Two bosons on a ring with a lattice of two wells

Two bosons (ħ = m = 1) move in the continuum on a ring of circumference 16, with −8 ≤ x ≤ 8, in the potential v(x) = −0.2 cos(πx/4). They have the Gaussian repulsion w(r) = 4 exp(−4r²) along the chord r = (16/π)|sin(πΔx/16)|. E is the lowest level without flux. What does a flux Φ of half a quantum do?

Bounds, including those on one-particle levels, are rounded outwards (lower ones down, upper ones up). Gaps come from the printed numbers.

The lowest one-particle levels are:
Φ | orbital | free wavenumber | energy to first order in v | certified at least
0 | 1 | 0 | 0 + 0 | −0.0561
0 | 2, 3 | ±(1/8)π | 0.0771 + 0 ± 0.1000 | −0.0367, 0.1582
0 | 4, 5 | ±(1/4)π | 0.3084 + 0 ± 0 | 0.2976, 0.3535
½ | 1, 2 | ±(1/16)π | 0.0193 + 0 ± 0 | −0.0474, −0.0474
Dropping w gives E ≥ −2 × 0.0561 = −0.1122.

A preliminary trial state gives E ≤ −0.09. Bazley's inequality w ≥ P[P(w + c)⁻¹P]⁻¹P − c holds for any projection P and shift c > 0. If P keeps the orbital products with energy under the cutoff −0.09 + c, all others stay at or above −0.09, and a finite matrix gives the bound. For the orbitals (1,1) alone, ⟨w⟩ ≈ 0.331 would become 1/2.871 − 0.3 ≈ 0.048 at c = 0.3. The cutoff 0.21 keeps five states and gives −0.097. The best trial state's main configurations in the first eight orbitals have these uncertified weights.
orbitals | energy | in that matrix's lowest state | in the best trial state
(1,1) | −2 × 0.0561 = −0.1122 | 0.6812 | 0.6024
(2,2) | −2 × 0.0367 = −0.0734 | 0.3188 | 0.3959
(3,3) | 2 × 0.1582 = 0.3164 | left out | 0.0009
(4,4) | 2 × 0.2976 = 0.5952 | left out | 0.0003
(5,5) | 2 × 0.3535 = 0.7070 | left out | 0.0002
all others | – | under 0.0005 | 0.0003

Rayleigh–Ritz gives upper bounds, and gaps are relative to w's effect, 0.0174.
c | cutoff | states | lower | upper | gap | time
0.3 | 0.21 | 5 | −0.0969 | −0.0923 | 26% | 30 ms
1 | 0.91 | 21 | −0.09530 | −0.09439 | 5.2% | 30 ms
3 | 2.91 | 63 | −0.09488 | −0.09469 | 1.1% | 40 ms
10 | 9.91 | 211 | −0.0947984 | −0.0947902 | 0.047% | 90 ms
At the fixed cutoff 2.91, c = 0.15 gives −0.096198, c = 1.5 gives −0.095008, c = 3 gives −0.094874 and c = 3.3 gives only the omitted states' 2.91 − 3.3 = −0.39. Altogether −0.0947984 ≤ E ≤ −0.0947902.

The same method encloses the other state.
state | bound without w | main orbitals and weight | lower | upper | minus E
lowest level at Φ = ½ | −0.0948 | degenerate | −0.0928391 | −0.0928307 | [0.0019511, 0.0019677]
The flux raises the ground state by between 0.0019511 and 0.0019677.

Other repulsions give:
w | ground state at Φ = 0 | at Φ = ½ | shift
0.4 exp(−4r²) | [−0.09943, −0.09942] | [−0.09407, −0.09406] | [0.00535, 0.00537]
exp(−4r²) | [−0.09670, −0.09668] | [−0.09361, −0.09360] | [0.00307, 0.00310]
2 exp(−4r²) | [−0.09552, −0.09551] | [−0.09321, −0.09319] | [0.00230, 0.00233]
6 exp(−4r²) | [−0.09451, −0.09450] | [−0.09267, −0.09266] | [0.00183, 0.00185]